Zero-range trimers of three nucleons of total spin and isospin 1/2

Three nucleons of total spin and isospin 1/2 are at rest in the continuum, with orbital angular momentum L = 0. Units are MeV and fm, with ħ²/2m = 20.74. The spin-singlet and spin-triplet pairs have zero-range s-wave forces, which act only while the third particle's wave number q is below Λ = 40. The scattering length is a₁ = −5, −10, −23.7, ∞, 20 or 6 for the first, with a₂ = ∞. Enclose the trimers' energies E = −B.

Bounds and ranges are rounded outwards (lower ends down, upper ends up), with λ and each entry of Schur's maximum rounded up. Percentage excesses and successive ratios come from the printed bounds.

Counting levels. Below the dimer threshold, the number of levels under −B equals the number of eigenvalues above 1 of the Skorniakov–Ter-Martirosian kernel K(q, q′) on 0 < q < Λ (Birman–Schwinger). With k = ħ²/2m, a pair ij and its spectator l have kinetic energy κp² + νq², where κ = kᵢ + kⱼ and ν = kₗ + kᵢkⱼ/κ, and d(q) is the pair's inverse scattering amplitude. Passing a particle k from a pair κ to a pair κ′ contributes w/(π sin φ) times the Legendre function Q₀(z) = artanh(1/z), where sin φ = k/√(κκ′) and w counts the spin-weighted exchanges:
spin-singlet has κ = 41.48 and ν = 31.11, so d₁(q) = √(0.75q² + 0.02411B) − 1/a₁;
spin-triplet has κ = 41.48 and ν = 31.11, so d₂(q) = √(0.75q² + 0.02411B) − 1/a₂;
w = 1/2 and sin φ ≈ 0.5000 give K₁₁ ≈ 0.3183 Q₀[(41.48q² + 41.48q′² + B)/(41.48qq′)]/√(d₁(q) d₁(q′));
w = 3/2 and sin φ ≈ 0.5000 give K₁₂ ≈ 0.9549 Q₀[(41.48q² + 41.48q′² + B)/(41.48qq′)]/√(d₁(q) d₂(q′));
w = 1/2 and sin φ ≈ 0.5000 give K₂₂ ≈ 0.3183 Q₀[(41.48q² + 41.48q′² + B)/(41.48qq′)]/√(d₂(q) d₂(q′)).
K is symmetric. These decimals are rounded, and everything is calculated from the unrounded κ, ν and sin φ.

Scale invariance. At B = 1/a = 0 and without the cut-off, each block multiplies q^(is − 1/2) by 2w sinh(φs)/[s sin 2φ cosh(πs/2)]. At s = 0 these form the matrix [0.6046, 1.8138; 1.8138, 0.6046], whose top eigenvalue is at most λ = 2.419. It falls to 1 at s₀ ∈ [1.00623, 1.00624], so when every a is infinite there is an Efimov tower, with energy ratios tending to exp(2π/s₀) ≈ 515. Since Q₀ is positive and falls as B grows, Schur's test rules out levels below −B if d(q) ≥ λq√(ν/κ) for all q < Λ. Take a₁ = −23.7. The worst q is Λ, so B ≤ max of κ(λΛ√(ν/κ) + 1/a)² − νΛ², that is of 2.42×10⁵ and 2.42×10⁵.

Sharper tests. A trace of K² or K⁴ below 1 also excludes levels. For two-sided bounds, K is interpolated at n Gauss points on each of about 5 panels (more at shallower depths). Analyticity bounds the error in the Hilbert–Schmidt norm by a δ ∝ 3⁻ⁿ, and no eigenvalue moves by more. For the lowest level:
test | B ≥ | B ≤ | its excess over the best lower bound | time
Schur's test | – | 2.42×10⁵ | 11485% | <0.01 s
tr K² < 1 | – | 3424 | 64% | 0.08 s
tr K⁴ < 1 | – | 2233 | 6.9% | 0.08 s
n = 7, δ ≈ 0.079 | 830 | 3214 | 54% | 0.2 s
n = 10, δ ≈ 0.0029 | 2054 | 2124 | 1.7% | 0.1 s
n = 14, δ ≈ 3.6×10⁻⁵ | 2088.4 | 2089.3 | 0.021% | 0.1 s
n = 19, δ ≈ 1.5×10⁻⁷ | 2088.857 | 2088.866 | 0.00043% | 0.2 s
At that level K's largest eigenvalues in size are about 1.000, −0.500, 0.200, −0.100 and 0.039; all but the 1 are slack in the traces. The leading eigenvector is 50% spin-singlet and 50% spin-triplet. As the depth below threshold shrinks, the three highest eigenvalues rise (uncertified; the trace runs over all, unrounded):
depth | first | second | third | tr K²
2×10⁵ | 0.0554 | 0.00029 | 1.9×10⁻⁶ | 0.003830
20000 | 0.4257 | 0.0281 | 0.00204 | 0.2275
2000 | 1.010 | 0.2047 | 0.0408 | 1.330
200 | 1.443 | 0.4982 | 0.1585 | 2.948
20 | 1.716 | 0.7993 | 0.3333 | 4.647
0.2 | 1.979 | 1.244 | 0.7021 | 7.706
0.002 | 2.038 | 1.411 | 0.9152 | 9.390

The spectrum, with n = 19 (14 for the last column) and up to five levels. Depths are measured from the threshold.
a₁ | threshold B | depths of the levels | any other is shallower than
−5 | 0 | [2042, 2043]; [1.867, 1.868] | 5×10⁻⁵
−10 | 0 | [2071, 2072]; [2.793, 2.794] | 5×10⁻⁵
−23.7 | 0 | [2088, 2089]; [3.452, 3.453] | 5×10⁻⁵
∞ | 0 | [2101.3, 2101.4]; [3.9961, 3.9963]; [0.0077586, 0.0077590] | 5×10⁻⁵
20 | 0.1037 | [2116, 2117]; [4.611, 4.612]; [0.001703, 0.001705] | 5×10⁻⁵
6 | 1.152 | [2149, 2150]; [5.590, 5.592] | 0.0001
At a = ∞ successive ratios lie in [525.8, 525.9] and [515.0, 515.1], against the limit of about 515.